Closed-walk bounds for the Γ-matrix Kitaev model on a 2/7-depleted triangular lattice, K = (3, 1, 1, 3)

Spins 3/2, each with five anticommuting Hermitian matrices Γ that square to 1, sit on an infinite triangular lattice with 2/7 of its sites removed. Its 2D cell has five sites (A1, A2, B1, B2, C), and A2(−1,0) is A2 shifted by (−1,0) cells. Each cell's ten bonds form four symmetry classes:
class 1, K₁ = 3: A1–A2, A1–A2(−1,0) (making chains)
class 2, K₂ = 1: A1–B1, A1–B1(−1,0), A2–B2, A2–B2(1,0) (making chains)
class 3, K₃ = 1: A1–B2, A2–B1 (making dimers)
class 4, K₄ = 3: B1–C, B2–C(0,−1) (making three-site paths)
A site uses a different Γ for each of its bonds in H = Σ K ΓᵢΓⱼ. Bound the ground-state energy per site, e, without assuming a flux sector.

Bounds are rounded outwards (lower ones down, upper ones up), and any percentage after “over” down. Gaps come from the printed bounds.

Kitaev's mapping turns H into free Majorana fermions with conserved bond signs uᵢⱼ = −uⱼᵢ = ±1. For the best signs, e = −⟨|ε|⟩/2, averaged over the eigenvalues ε of Mᵢⱼ = iKuᵢⱼ. Row sums show |ε| ≤ 9. The moments μₙ = ⟨εⁿ⟩ count closed walks, and odd loops cancel against their reverses. Let w₁, w₂, w₃, w₄ be the mean product of iu around these loops, from −1 (π flux) to 1:
w₁: A1–A2–A1(1,0)–B1, two squares a cell
w₂: A1–B1–A2–B2, two squares a cell
w₃: A1–B1–A1(1,0)–A2–B2–A2(−1,0), two hexagons a cell
w₄: A1–B1–A2–B2–A2(−1,0)–B1(−1,0), two hexagons a cell
With ΣK² = 21 at A1, 12 at B1 and 18 at C,
  μ₂ = 84/5
  μ₄ = 2328/5 + (144/5)w₁ + (16/5)w₂
  μ₆ = 75948/5 + (11664/5)w₁ + (1272/5)w₂ + (216/5)w₃ + (24/5)w₄
  μ₈ = 2740168/5 + 142272w₁ + (75808/5)w₂ + (26784/5)w₃ + (2432/5)w₄ + (9104/5)v
where −1 ≤ v ≤ 1 averages the 15 further loops a cell that 8 steps can trace.

Cauchy–Schwarz gives e ≥ −√μ₂/2 ≥ −2.0494. An even polynomial that touches t = |ε| from above at 5/2 and 11/2 uses more:
  940775 + 242124t² − 5552t⁴ + 64t⁶ − 901120t = (2t − 5)²(2t − 11)²(311 + 64t + 4t²) ≥ 0.
Averaging gives 901120⟨|ε|⟩ ≤ 16977907/5 − (52992/5)w₁ − (7424/5)w₂ + (13824/5)w₃ + (1536/5)w₄, which is at most 17053683/5, at w₁ = −1, w₂ = −1, w₃ = 1 and w₄ = 1. So e ≥ −17053683/9011200 > −1.8925.

For a trial sector, take u = 1 along each bond as listed, but −1 on A1–A2, A2–B2(1,0), A1–B2 and A1(0,1)–B1(0,1), repeated by (2,0) and (1,−1). Then w₁ = −1, w₂ = −1, w₃ = 1 and w₄ = 1, and this sector has μ₄ = 2168/5 and μ₆ = 63252/5. Hölder's inequality gives e ≤ −√(μ₂³/μ₄)/2 ≤ −1.6534, and polynomials under |ε| of degree 8, 12 and 60 give −1.7534, −1.7956 and −1.8371. An uncertified band sum is −1.8374.

Any even polynomial above |ε| on [0, 9] bounds e from below once every loop is given its worst flux. A linear program picks one of each degree, and Sturm's theorem checks it. The last two columns describe the uncertified optimum, and like the gap they use the loop relations.
degree | loop types | e ≥ | with loop relations | relative gap to −1.8371 | touches at t | w₁, w₂, w₃, w₄
2 | 0 | −2.0494 | −2.0494 | 12% | 4.1 | –
4 | 2 | −1.9923 | −1.9923 | 8.4% | 3.8, 9.0 | −1, −1
6 | 4 | −1.8918 | −1.8918 | 3.0% | 2.3, 5.5 | −1, −1, 1, 1
8 | 10 | −1.8836 | −1.8819 | 2.4% | 2.1, 5.4, 9.0 | −1, −1, 1, 1
10 | 28 | −1.8552 | −1.8536 | 0.90% | 1.5, 4.5, 6.0 | −1, −1, 1, 1
12 | 98 | −1.8536 | −1.8520 | 0.81% | 1.4, 4.4, 6.0, 9.0 | −1, −1, 1, 1
The 2676 loop relations at degree 12 are among the linear inequalities that follow when two loops' signs fix that of a third.

The best lower bound is the table's entry for degree 12 with loop relations, from a separate polynomial that isn't printed. So −1.8520 ≤ e ≤ −1.8371. At degree 12 with the loop relations, w₁ ≥ −0.29 would force e ≥ −1.8368, so over 64% of those squares have π flux; and w₃ ≤ −0.21 would force e ≥ −1.8370, so over 39% of those hexagons have zero flux. The 0.0149 between the bounds is too wide for this energy argument to fix the sign of w₂ or w₃. Only w₁, w₂ and w₃ were tested in this way.